From DQ towards DQG, one inequality at a time: triplet NaN, (4e, 5o)

The bond length is set to 2.25 Å. H is the Coulomb Hamiltonian of 4 electrons in the 5 natural orbitals of a ³B₁ CASSCF/cc-pVDZ solution, with 7 inner orbitals (5 a₁, 1 b₁, 1 b₂) kept full. This finite model is defined by its integrals in double precision, and its lower bounds say nothing about the continuum.

Orbitals (C2v labels; outer means beyond the valence shells):
1 (b₂): N 2pπ
2 (a₁): N 2pσ
3 (b₁): N 2pπ
4 (b₂): partly outer π
5 (b₁): outer N pπ

The determinant Φ with occupations |21100⟩ and unpaired spins up lies at −216.1881 hartree. E is H's lowest triplet eigenvalue, in millihartree (mEh) from there, and −E will be called the correlation energy. Starting from the DQ lower bound, how much does each short violated inequality of type G buy?

Energy bounds are rounded outwards (lower ones down, upper ones up). The gaps and percentages that follow come from the printed numbers.

⟨H⟩ is linear in the one- and two-electron density matrices (the moments), so its minimum under conditions that every state obeys is a lower bound, here certified in interval arithmetic. The minimizing moments are called the optimum. With annihilators a, occupations n = a†a and their total N, ⟨B†B⟩ ≥ 0 for any linear combination B of monomials aa (D), a†a† (Q) or a†a (G). With S_z = S = 1, the sum rules are ⟨X(N↑ − 3)⟩ = ⟨X(N↓ − 1)⟩ = ⟨XS₊⟩ = 0 for X = 1 or a†a.

Full CI (12 ³B₁ functions) gives a state Ψ with the leading weights |21100⟩ 0.971, |01120⟩ 0.015, |11011⟩ 0.0083, |11110⟩ 0.0056 and occupations 1.956, 1.000, 0.992, 0.043, 0.009. Ψ proves E ≤ −30.330 and is numerically exact, so a lower bound's gap to that is its own slack. DQ gives E ≥ −61.4, a gap of 102% of the correlation energy, and DQG gives E ≥ −30.675 (1.1%, in 0.2 s). Each step below finds a few monomials that expose a violation in the last optimum, imposes the condition on all their combinations (a small block of its matrix), and minimizes again. Progress is given as a share of the way from DQ to DQG. Moments are uncertified, and those of the DQ optimum include the occupations 1.848, 0.994, 1.052, 0.071, 0.035.

Step 1. The optimum violates G on orbitals 2 [N 2pσ] and 3 [N 2pπ]. Take B₁ = a†₃↑a₂↓ and B₂ = a†₂↑a₃↓.
rounded mean of | Ψ | DQ
B₁†B₁ = n₂↓(1−n₃↑) = n₂↓ − n₂↓n₃↑ | 0.000 | 0.002
B₂†B₂ = (1−n₂↑)n₃↓ = n₃↓ − n₂↑n₃↓ | 0.000 | −0.002
B₁†B₂ = a†₂↓a₃↑a†₂↑a₃↓ = −a†₂↑a†₂↓a₃↓a₃↑ | 0.000 | 0.018
The last column's −0.002 for B₂ is already impossible, and the cross term makes it worse. For B = B₁ − B₂, ⟨B†B⟩ = 0.002 − 0.002 − 2×0.018 = −0.036, against 0.000 in Ψ. Then E ≥ −61.1, up by 0.3, and 1.0% of the way.

Step 2. The optimum violates G on orbitals 1, 3 [N 2pπ], 4 [partly outer π] and 5 [outer N pπ]. Take B₁ = a†₅↑a₃↑, B₂ = a†₄↓a₁↓ and B₃ = a†₁↑a₄↑.
rounded mean of | Ψ | after step 1
B₁†B₁ = n₃↑(1−n₅↑) = n₃↑ − n₃↑n₅↑ | 0.990 | 0.967
B₂†B₂ = n₁↓(1−n₄↓) = n₁↓ − n₁↓n₄↓ | 0.976 | 0.818
B₃†B₃ = (1−n₁↑)n₄↑ = n₄↑ − n₁↑n₄↑ | 0.019 | 0.033
B₁†B₂ = a†₃↑a₅↑a†₄↓a₁↓ = −a†₃↑a†₄↓a₅↑a₁↓ | −0.007 | −0.001
B₁†B₃ = a†₃↑a₅↑a†₁↑a₄↑ = a†₁↑a†₃↑a₅↑a₄↑ | 0.055 | 0.176
B₂†B₃ = a†₁↓a₄↓a†₁↑a₄↑ = a†₁↑a†₁↓a₄↓a₄↑ | −0.119 | −0.160
For B = B₁ − B₂ − 4B₃, the last column gives ⟨B†B⟩ = 0.967 + 0.818 + 16×0.033 + 2×0.001 − 8×0.176 − 8×0.160 = −0.373, against 0.892 in Ψ. Then E ≥ −57.1, up by 4.0, and 14% of the way.

Step 3. The optimum violates G on orbitals 1 [N 2pπ] and 2 [N 2pσ]. For B = a†₂↑a₁↓, B†B = n₁↓(1−n₂↑) = n₁↓ − n₁↓n₂↑ has the rounded mean 0.000 in Ψ, but −0.013 in that optimum. Then E ≥ −56.9, up by 0.2, and 15% of the way.

Step 4. The optimum violates G on orbitals 1, 3 [N 2pπ]. For B = a†₃↑a₁↓, B†B = n₁↓(1−n₃↑) = n₁↓ − n₁↓n₃↑ has the mean 0.003 in Ψ, but −0.019 in that optimum. Then E ≥ −56.7, up by 0.2, and 15% of the way.

Step 5. The optimum violates G on orbitals 1 [N 2pπ] and 2 [N 2pσ]. Take B₁ = a†₁↑a₂↓ and B₂ = a†₂↑a₁↓.
rounded mean of | Ψ | after step 4
B₁†B₁ = (1−n₁↑)n₂↓ = n₂↓ − n₁↑n₂↓ | 0.000 | 0.007
B₂†B₂ = n₁↓(1−n₂↑) = n₁↓ − n₁↓n₂↑ | 0.000 | 0.000
B₁†B₂ = a†₂↓a₁↑a†₂↑a₁↓ = −a†₂↑a†₂↓a₁↓a₁↑ | 0.000 | 0.018
In the last column B₂ has a mean square of about zero, which by Cauchy–Schwarz leaves no room for such a cross term. For B = B₁ − B₂, ⟨B†B⟩ = 0.007 + 0.000 − 2×0.018 = −0.029, against 0.000 in Ψ. Then E ≥ −56.3, up by 0.4, and 17% of the way.

Step 6. The optimum violates G on orbitals 1, 3 [N 2pπ]. Take B₁ = a†₁↑a₃↓ and B₂ = a†₃↑a₁↓.
rounded mean of | Ψ | after step 5
B₁†B₁ = (1−n₁↑)n₃↓ = n₃↓ − n₁↑n₃↓ | 0.000 | 0.006
B₂†B₂ = n₁↓(1−n₃↑) = n₁↓ − n₁↓n₃↑ | 0.003 | 0.000
B₁†B₂ = a†₃↓a₁↑a†₃↑a₁↓ = −a†₃↑a†₃↓a₁↓a₁↑ | 0.000 | 0.021
In the last column B₂ has a mean square of about zero, which by Cauchy–Schwarz leaves no room for such a cross term. For B = B₁ − B₂, ⟨B†B⟩ = 0.006 + 0.000 − 2×0.021 = −0.036, against 0.003 in Ψ. Then E ≥ −55.6, up by 0.7, and 19% of the way.

Step 7. The optimum violates G on orbital 2 [N 2pσ]. For B = a†₂↑a₂↓, B†B = (1−n₂↑)n₂↓ = n₂↓ − n₂↑n₂↓ has the mean 0.001 in Ψ, but −0.012 in that optimum. Then E ≥ −54.5, up by 1.1, and 22% of the way.

Step 8. The optimum violates G on orbitals 1, 3 [N 2pπ], 4 [partly outer π] and 5 [outer N pπ]. Take B₁ = a†₄↑a₃↓ and B₂ = a†₁↑a₅↓.
rounded mean of | Ψ | after step 7
B₁†B₁ = n₃↓(1−n₄↑) = n₃↓ − n₃↓n₄↑ | 0.000 | 0.547
B₂†B₂ = (1−n₁↑)n₅↓ = n₅↓ − n₁↑n₅↓ | 0.000 | 0.016
B₁†B₂ = a†₃↓a₄↑a†₁↑a₅↓ = −a†₁↑a†₃↓a₅↓a₄↑ | 0.000 | −0.116
In the last column the cross term's size exceeds the Cauchy–Schwarz limit √(0.547×0.016) = 0.094. For B = B₁ + 4B₂, ⟨B†B⟩ = 0.547 + 16×0.016 − 8×0.116 = −0.125, against 0.000 in Ψ. Then E ≥ −54.1, up by 0.4, and 24% of the way.

Step 9. The optimum violates G on orbitals 3 [N 2pπ] and 5 [outer N pπ]. Take B₁ = a†₃↑a₅↓ and B₂ = a†₃↑a₃↓.
rounded mean of | Ψ | after step 8
B₁†B₁ = (1−n₃↑)n₅↓ = n₅↓ − n₃↑n₅↓ | 0.000 | 0.007
B₂†B₂ = (1−n₃↑)n₃↓ = n₃↓ − n₃↑n₃↓ | 0.001 | −0.002
B₁†B₂ = (1 − n₃↑)a†₅↓a₃↓ | 0.000 | 0.013
The last column's −0.002 for B₂ is already impossible, and the cross term makes it worse. For B = B₁ − B₂, ⟨B†B⟩ = 0.007 − 0.002 − 2×0.013 = −0.021, against 0.001 in Ψ. Then E ≥ −53.9, up by 0.2, and 24% of the way.

Step 10. The optimum violates G on orbitals 1, 3 [N 2pπ], 4 [partly outer π] and 5 [outer N pπ]. Take B₁ = a†₄↑a₁↑, B₂ = a†₄↓a₁↓ and B₃ = a†₃↑a₅↑.
rounded mean of | Ψ | after step 9
B₁†B₁ = n₁↑(1−n₄↑) = n₁↑ − n₁↑n₄↑ | 0.978 | 0.964
B₂†B₂ = n₁↓(1−n₄↓) = n₁↓ − n₁↓n₄↓ | 0.976 | 0.602
B₃†B₃ = (1−n₃↑)n₅↑ = n₅↑ − n₃↑n₅↑ | 0.008 | 0.023
B₁†B₂ = a†₁↑a₄↑a†₄↓a₁↓ = −a†₁↑a†₄↓a₄↑a₁↓ | 0.003 | −0.002
B₁†B₃ = a†₁↑a₄↑a†₃↑a₅↑ = a†₁↑a†₃↑a₅↑a₄↑ | 0.055 | 0.143
B₂†B₃ = a†₁↓a₄↓a†₃↑a₅↑ = a†₁↓a†₃↑a₅↑a₄↓ | 0.070 | 0.102
For B = B₁ + B₂ − 5B₃, the last column gives ⟨B†B⟩ = 0.964 + 0.602 + 25×0.023 − 2×0.002 − 10×0.143 − 10×0.102 = −0.313, against 0.910 in Ψ. Then E ≥ −52.6, up by 1.3, and 29% of the way.

Some later steps, taken in the same way:
step | type | the block's lowest eigenvalue | E ≥ | of the way | gap over −E
15 | G | −0.0039 | −51.0 | 34% | 68%
20 | G | −0.0039 | −50.4 | 36% | 66%
30 | G | −0.00054 | −49.8 | 38% | 64%
40 | G | −0.00055 | −49.7 | 38% | 64%

At step 10, withdrawing the block of step 1, 2, 3, 4, 5, 6, 7, 8, 9 or 10 would cost 0.9, 1.9, under 0.1, under 0.1, 0.6, 0.4, 0.2, 1.3, 0.2 or 1.3 mEh. After step 40, the whole matrix still has an eigenvalue of −0.048 in G.